Stability against breakup of K⁺ π⁺ μ⁻ μ⁻

Four point charges move in continuous three-dimensional space, with H = Σ pᵢ²/2mᵢ + Σᵢ<ⱼ qᵢqⱼ/rᵢⱼ and ħ = 1. Particles 1 to 4 are K⁺, π⁺, μ⁻, μ⁻, with charges +1, +1, −1, −1 and masses 4.672, 1.321, 1, 1 in muon masses, so that energies are in muonic hartree. Only Coulomb forces act, and nothing decays. E is the bottom of the spectrum, at zero total momentum, with identical particles symmetric in space. Labels such as 13 name groups of particles. Is there a bound state, and by how much?

All bounds are rounded outwards (lower ones down, upper ones up), with T and the required −V rounded up. Percentages come from the printed numbers and, except the first trial function's, are rounded down.

By the HVZ theorem the continuum starts at the lowest breakup into two fragments. A trial energy proves binding only against lower bounds on those. A fragment with no attraction counts as 0, and a pair with attraction −g/r and ν = 1/mᵢ + 1/mⱼ has −g²/(2ν). Triples are bounded below by a verified local energy (Barta) or by their pairs. Upper bounds come from Gaussians or from their own breakups. Rounded outwards:
13 (K⁺ μ⁻), 14: g = 1, ν = 1/4.672 + 1, energy [−0.41185, −0.41184]
23 (π⁺ μ⁻), 24: g = 1, ν = 1/1.321 + 1, energy [−0.28458, −0.28457]
123 (K⁺ π⁺ μ⁻), 124: [−0.41264, −0.41184], not shown to be below its pair 13
134 (K⁺ μ⁻ μ⁻): [−0.43386, −0.43132], at least 4.7% below its pair 13
234 (π⁺ μ⁻ μ⁻): [−0.29951, −0.29769], at least 4.6% below its pair 23

The breakups, up to symmetry, are:
fragments | their charges | energy
13 + 24 | 0, 0 | [−0.69643, −0.69641]
134 + 2 | −1, +1 | [−0.43386, −0.43132]
123 + 4 | +1, −1 | [−0.41264, −0.41184]
234 + 1 | −1, +1 | [−0.29951, −0.29769]
12 + 34 | +2, −2 | 0
The lowest is 13 + 24.

A first trial function is exp(−Σ aᵢⱼrᵢⱼ²), with a₁₃ = a₁₄ = 0.086, a₂₃ = a₂₄ = 0.037 and the rest zero. Its kinetic energy is (3/2)Σaν ≈ (3/2)(2 × 0.086 × 1.214 + 2 × 0.037 × 1.757) ≈ 0.508. Each ⟨1/r⟩ is √(8/(πΩ)), where Ω is the pair's resistance in a network of conductances aᵢⱼ: Ω₁₂ = 19.33, Ω₁₃ = Ω₁₄ = 9.879, Ω₂₃ = Ω₂₄ = 17.58, Ω₃₄ = 16.26. The potential energy is 0.3630 − 2 × 0.5077 − 2 × 0.3806 + 0.3957 ≈ −1.018. The total, about −0.510, is 27% short of −0.69643.

Sums of such Gaussians, symmetrized and with every aᵢⱼ locally optimized as a random search adds terms, under a growing cap on their widths, give in ball arithmetic the upper bounds U. Margins are relative, and rounded down.
Gaussians | U | margin below −0.69643 | seconds
1 | −0.593 | −14.9% | 0.03
3 | −0.681 | −2.22% | 0.1
8 | −0.712 | 2.23% | 0.4
20 | −0.72261 | 3.75% | 1.2
60 | −0.72480 | 4.07% | 3.3
200 | −0.72499 | 4.10% | 17

U first passes −0.69643 with eight Gaussians. The system is bound, by at least 0.0285. A separate splitting of H into triples gives E ≥ −0.8280, so the binding energy is at most 0.132.

In the last trial state (⟨1/r⟩ is rounded so as to raise the energy, and ⟨r⟩ is uncertified):
pairs | qᵢqⱼ | ⟨1/r⟩ | ⟨r⟩ | ⟨r⟩ of the pair alone
12 | +1 | 0.32430 | 3.96 | –
13, 14 | −1 | 0.60000 | 2.80 | 1.82
23, 24 | −1 | 0.44727 | 3.42 | 2.64
34 | +1 | 0.32029 | 4.14 | –
Its potential energy is thus V ≤ −1.4499, and its kinetic energy is found to be T ≤ 0.37931/m₁ + 0.17485/m₂ + 0.25573/m₃ + 0.25573/m₄. For other masses the same state, best dilated, gives E ≤ −V²/(4T). That proves binding if it's below each breakup whose fragments don't have opposite charges, since a 1/r tail binds any that do. For example:
change | T | E ≤ | those breakups ≥ | verdict
m₁ × 0.8 | 0.74531 | −0.7051 | −0.6791 (13 + 24) | bound
m₁ × 1.25 | 0.70878 | −0.7414 | −0.7115 (13 + 24) | bound
m₂ × 0.8 | 0.75811 | −0.6932 | −0.6688 (13 + 24) | bound
m₂ × 1.25 | 0.69854 | −0.7523 | −0.7233 (13 + 24) | bound
m₃ × 0.8 | 0.78895 | −0.6661 | −0.6610 (14 + 23) | bound
m₃ × 1.25 | 0.67387 | −0.7799 | −0.7777 (13 + 24) | bound
m₃ and m₄ × 0.8 | 0.85288 | −0.6162 | −0.5907 (13 + 24) | bound
m₃ and m₄ × 1.25 | 0.62272 | −0.8439 | −0.8143 (13 + 24) | bound
At the original masses it's enough that −V ≥ 1.4212 > √(4 × 0.72501 × 0.69643). The repulsions add up to at most 0.6446 and can only raise thresholds, so they could all be 4.4% stronger.

Suppose that only one level of the trial state's symmetry lay below ρ = −0.69643, which isn't proved. With the state's variance of 0.0102 and ρ − U ≥ 0.0285, Temple's inequality would give E ≥ −0.7249924 − 0.0102/0.0285 ≥ −1.083, no better than −0.8280. A further calculation, which weights the residual by the inverse kinetic energy (Lehmann and Goerisch), would give −0.725420. Without the hypothesis, this shows only that some level lies between that value and ρ.